He₂³⁺ at a bond length of 4, lowest πg state: finding a lower bound with a short, complete proof

An electron moves around two fixed nuclei on the z axis: A, of charge 2, at z = −2, and B, of charge 2, at z = 2. Its distances are a from A and b from B. E is the lowest level with angular momentum 1 about the z axis that is odd in z. In atomic units, without the constant Coulomb energy between A and B,
  H = −∇²/2 + V, with V = −2/a − 2/b.
A large variational calculation gives a computed E, which guides the searches but is not used in the proofs. The task is to prove a lower bound without a basis set, and to find an upper bound.

The configurations are |a − b| ≤ 4 ≤ a + b. Let c = (a² + b² − 16)/(2ab), the cosine of the angle between the directions to A and B. Also z = (a² − b²)/8. The lowest state is unique and has no nodes beyond those that its symmetry forces, so it is χ times a function of a and b that is symmetric in a and b, where χ = (x + iy)z. As ∇²χ = 0, ∇²(χf) = χΔf, where Δf = ∇²f + 2∇χ·∇f/χ. Then
  |∇a|² = 1, |∇b|² = 1, ∇a·∇b = c, Δa = 4/(az) + 6/a, Δb = 6/b − 4/(bz).

The local energy of φ = χ exp(−S) is
  W = Hφ/φ = V + ΔS/2 − |∇S|²/2.
For any state ψ of this form, integration by parts gives ⟨ψ|H − W|ψ⟩ = ∫|∇ψ − ψ∇φ/φ|²/2 ≥ 0, so E ≥ inf W (Barta's inequality). Here S must be finite inside the region. It may have cusps, but no kink across a surface, which would add a delta function to W. To be checked by hand, the proof must be short, so allow at most 25 terms in the numerator of W minus a constant, as one fraction in a and b. Limits are for ε → 0⁺. Proved bounds are rounded outwards, the window comes from the printed bounds, and its percentage is rounded up.

A beam search adds simple terms to S one at a time, within that limit, with constants sized from the variational calculation. At each step it keeps up to three forms of S, judged by their gap to the computed E and the length of the numerator, and in all it tries only a few. The steps below retrace the winning form, and show in hindsight that all but the last fall short of the final bound. Each new term is compared with others that are picked afterwards, from those that do clearly worse, or from the best few of those that are too long for the search.

Start with S = α(a + b), for which
  W = 2α/(az) − 2α/(bz) + (3α − 2)/a + (3α − 2)/b − α² − α²c.
A search over simple configurations finds a few that bound inf W from above.
  At a = 4 + ε, b = ε (at B), εW tends to C₁ = 2α − 2, which must not be negative.
  At a = 1/ε + 4, b = 1/ε (far away, on the axis, on the side of B), W tends to W₁ = −2α².
So inf W ≤ W₁ + 2C₁ = −2α² + 4α − 4 = −2 − 2(α − 1)². Whatever the coefficients, that is at most −2.

Some candidates for a term βf, with all the coefficients optimized (computed):
  f | terms in the numerator | best β | inf W
  ln(5 + ab) | 28 | 1.1 | −1.03
  ab/(a + b) | 22 | 0.52 | −0.99
  (a − b)² | 16 | −0.037 | −1.05
  (a − b)⁶ | 50 | −0.000080 | −1.24
The winning form has f = ab/(a + b), for which Δf = −2(16 − 3a² + 3ab − 3b²)/(ab(a + b)), so that S = α(a + b) + βab/(a + b).
The optimum has α ≈ 0.568 and β ≈ 0.518. To leave room to round the coefficients, aim for E ≥ −1.

Round the coefficients to fractions one at a time, optimizing the rest again. Repeat with larger denominators, and keep the shortest proof found. With S = 23(a + b)/40 + ab/(2(a + b)),
  ∂S/∂a = 23/40 + b/(2(a + b)) − ab/(2(a + b)²) = (23a² + 46ab + 43b²)/(40(a + b)²)
  ∂S/∂b = 23/40 + a/(2(a + b)) − ab/(2(a + b)²) = (43a² + 46ab + 23b²)/(40(a + b)²)
  ΔS = −(688 − 129a² − 78ab − 129b²)/(20ab(a + b))
Multiply W + 1 by D = 3200ab(a + b)⁴, which is positive, one part at a time:
  D(V + 1) = −6400a⁵ − 32000a⁴b − 64000a³b² − 64000a²b³ − 32000ab⁴ − 6400b⁵ + 3200a⁵b + 12800a⁴b² + 19200a³b³ + 12800a²b⁴ + 3200ab⁵
  DΔS/2 = −55040a³ − 165120a²b − 165120ab² − 55040b³ + 10320a⁵ + 37200a⁴b + 60000a³b² + 60000a²b³ + 37200ab⁴ + 10320b⁵
  D|∇S|²/2 = ab(23a² + 46ab + 43b²)² + (23a² + 46ab + 43b²)(43a² + 46ab + 23b²)(−16 + a² + b²) + ab(43a² + 46ab + 23b²)²
    = −15824a⁴ − 48576a³b − 71904a²b² − 48576ab³ − 15824b⁴ + 989a⁶ + 5414a⁵b + 11555a⁴b² + 14260a³b³ + 11555a²b⁴ + 5414ab⁵ + 989b⁶
  N = D(W + 1) = −55040a³ − 165120a²b − 165120ab² − 55040b³ + 15824a⁴ + 48576a³b + 71904a²b² + 48576ab³ + 15824b⁴ + 3920a⁵ + 5200a⁴b − 4000a³b² − 4000a²b³ + 5200ab⁴ + 3920b⁵ − 989a⁶ − 2214a⁵b + 1245a⁴b² + 4940a³b³ + 1245a²b⁴ − 2214ab⁵ − 989b⁶
Using the symmetry, put a = 2 + 2v + w/2 and b = 2 − 2v + w/2, with 0 ≤ v ≤ 1 and w ≥ 0. Then
  N = 81920 + 1077248w + 809984w² − 1290240v²w + 217344w³ + 409600v⁴ − 921600v²w² + 22784w⁴ + 153600v⁴w − 218880v²w³ + 704w⁵ + 19200v⁴w² − 17280v²w⁴ + 16w⁶
    Its terms come closest to cancelling near v² = 1, w = 2.7, so try simple squares, including some that are small there, and choose among them by linear programming:
    = 50(108 + 13w)(w² − 7v²)² + (16091 + 7400w)(w − 3v²)² + 1277(8 − 3v²w)² + 2w(1 − v²)(511049 + 393093w + 104890w² + 8640w³) + w(1 − v²)²(55150 + 7707w) + 192 + 164w³ + 181v⁴ + 104w⁴ + 54w⁵ + 16w⁶
In the final forms, every term is a product of squares and of factors that are nonnegative in the allowed ranges, so W ≥ −1 everywhere, and E ≥ −1.

For an upper bound, try ψ = χP exp(−S), with S = α(a + b) and P a polynomial. With the parameters optimized (computed), a constant polynomial gives −0.865.
For one more term in it, eight candidates are tried. The best, and a few of those that do clearly worse, would give:
  a² + b²: −0.873
  (a − b)²: −0.877
  a + b: −0.865
Keep (a − b)².

Take S = 5(a + b)/7 and P = 21 + (a − b)². By the variational principle E ≤ ⟨WP² + |∇P|²/2⟩/⟨P²⟩, where ⟨X⟩ is the mean of X with weight |χ|² exp(−2S). Here
  W = V + ΔS/2 − |∇S|²/2 = 10/(7az) − 10/(7bz) + 1/(7a) + 1/(7b) − 25(1 + c)/49
  P² = 441 + 42a² − 84ab + 42b² + a⁴ − 4a³b + 6a²b² − 4ab³ + b⁴
  |∇P|²/2 = 4a² − 8ab + 4b² − 4a²c + 8abc − 4b²c
Put a = 2(λ + μ) and b = 2(λ − μ). The volume element times |χ|² is proportional to λ²μ²(1 − μ²)(λ² − 1)(λ² − μ²), with μ from −1 to 1 and λ from 1 to ∞. Every integrand is then a polynomial times exp(−kλ), and the integrals Aₙ of λⁿ exp(−kλ) obey Aₙ = A₀ + nAₙ₋₁/k.
With the exact means, ⟨P²⟩ ≈ 763.9 and ⟨WP² + |∇P|²/2⟩ ≈ −669.7, which proves E ≤ −0.876.

Together, −1 ≤ E ≤ −0.876, a window of 0.124. The continuum for this symmetry starts at 0, so the state is bound, and the window is at most 15% of its binding energy.